Testing a trial state with one node for a quartic double well

A particle on the line has H = −d²/dx² + V with V = x⁴/2 − 2x³ + x²/2 (ħ²/2m = 1). E₀ < E₁ < … are its levels. The state ψ = (x − 3)φ with φ = e^(−(x − 5/2)²) has as many nodes as the eigenfunction of E₁, and mean energy C. Prove or refute the claim E₁ ≤ C.

Bounds are rounded outwards (lower ones down, upper ones up), and C is rounded towards E₁. Gaps and percentages come from the rounded numbers as printed.

The variational principle covers the trial state only if it is orthogonal to the exact lowest state. Here ψ′/φ = −2x² + 11x − 14. Averaging over the normalized φ², x is Gaussian with mean 5/2 and variance 1/4, so ⟨x⟩ = 5/2, ⟨x²⟩ = 13/2, ⟨x³⟩ = 35/2, ⟨x⁴⟩ = 389/8, ⟨x⁵⟩ = 2225/16 and ⟨x⁶⟩ = 6535/16. Then
  norm = ⟨x² − 6x + 9⟩ = 13/2 − 15 + 9 = 1/2
  kinetic = ⟨4x⁴ − 44x³ + 177x² − 308x + 196⟩ = 389/2 − 770 + 2301/2 − 770 + 196 = 1
  potential = ⟨x⁶/2 − 5x⁵ + 17x⁴ − 21x³ + 9x²/2⟩ = 6535/32 − 11125/16 + 6613/8 − 735/2 + 117/4 = −87/32
so C = (1 − 87/32)/(1/2) = −55/16 < −3.437.

Let ξ = P exp(−∫W dx) have one node. States that vanish at ξ's node form a subspace of codimension one, on which Barta's argument works on each side, so E₁ ≥ inf U with U = Hξ/ξ = V + W′ − W² + (2WP′ − P″)/P. W is chosen to cancel the pole, and primes mean d/dx. Take P = x − 13/5 and W = 7x²/10 − 34x/25 − 299/250. Then
  2WP′ − P″ = 7x²/5 − 68x/25 − 299/125 = (7x/5 + 23/25)(x − 13/5)
  V + W′ − W² = x⁴/100 − 12x³/125 + 203x²/625 − 5791x/3125 − 174401/62500
  U = x⁴/100 − 12x³/125 + 203x²/625 − 1416x/3125 − 116901/62500
  U + 1047/500 = (1/100)(x² − 24x/5 + 47/10)² + (1/2500)(x − 12/5)² + 19/50000 ≥ 0
so E₁ ≥ −1047/500 = −2.094. That exceeds C, so the claim is false.

A second Ritz value is always an upper bound. Take φ = e^(−5(x − 5/2)²/4) and the orthogonal χ = (x − 5/2)φ. Matrix elements are taken as (g, Hh) = ∫(g′h′ + Vgh). Averaging over the normalized φ², x is Gaussian with mean 5/2 and variance 1/5, so ⟨x⟩ = 5/2, ⟨x²⟩ = 129/20, ⟨x³⟩ = 137/8, ⟨x⁴⟩ = 18673/400, ⟨x⁵⟩ = 4173/32 and ⟨x⁶⟩ = 596317/1600. Then
  (φ, Hφ) = ⟨x⁴/2 − 2x³ + 27x²/4 − 125x/4 + 625/16⟩ = 18673/800 − 137/4 + 3483/80 − 625/8 + 625/16 = −5147/800
  (φ, Hχ) = ⟨x⁵/2 − 13x⁴/4 + 47x³/4 − 385x²/8 + 1835x/16 − 2925/32⟩ = 4173/64 − 242749/1600 + 6439/32 − 9933/32 + 9175/32 − 2925/32 = −39/100
  (χ, Hχ) = ⟨x⁶/2 − 9x⁵/2 + 159x⁴/8 − 155x³/2 + 465x²/2 − 2925x/8 + 13689/64⟩ = 596317/3200 − 37557/64 + 2969007/3200 − 21235/16 + 11997/8 − 14625/16 + 13689/64 = −319/800
  ‖χ‖² = ⟨x² − 5x + 25/4⟩ = 129/20 − 25/2 + 25/4 = 1/5
The Ritz values solve (E + 5147/800)(E + 319/160) = 1521/2000, so E₀ ≤ −3371/800 − √((111/50)² + 1521/2000) < −6.598 and E₁ ≤ −3371/800 + √((111/50)² + 1521/2000) < −1.828.

So −2.094 ≤ E₁ ≤ −1.828, a gap of 5.8% of the spacing E₁ − E₀ (4.57). Numerically (uncertified) E₁ ≈ −2.0776. On the same scale the lower bound misses it by 0.36%, and the upper by 5.5%.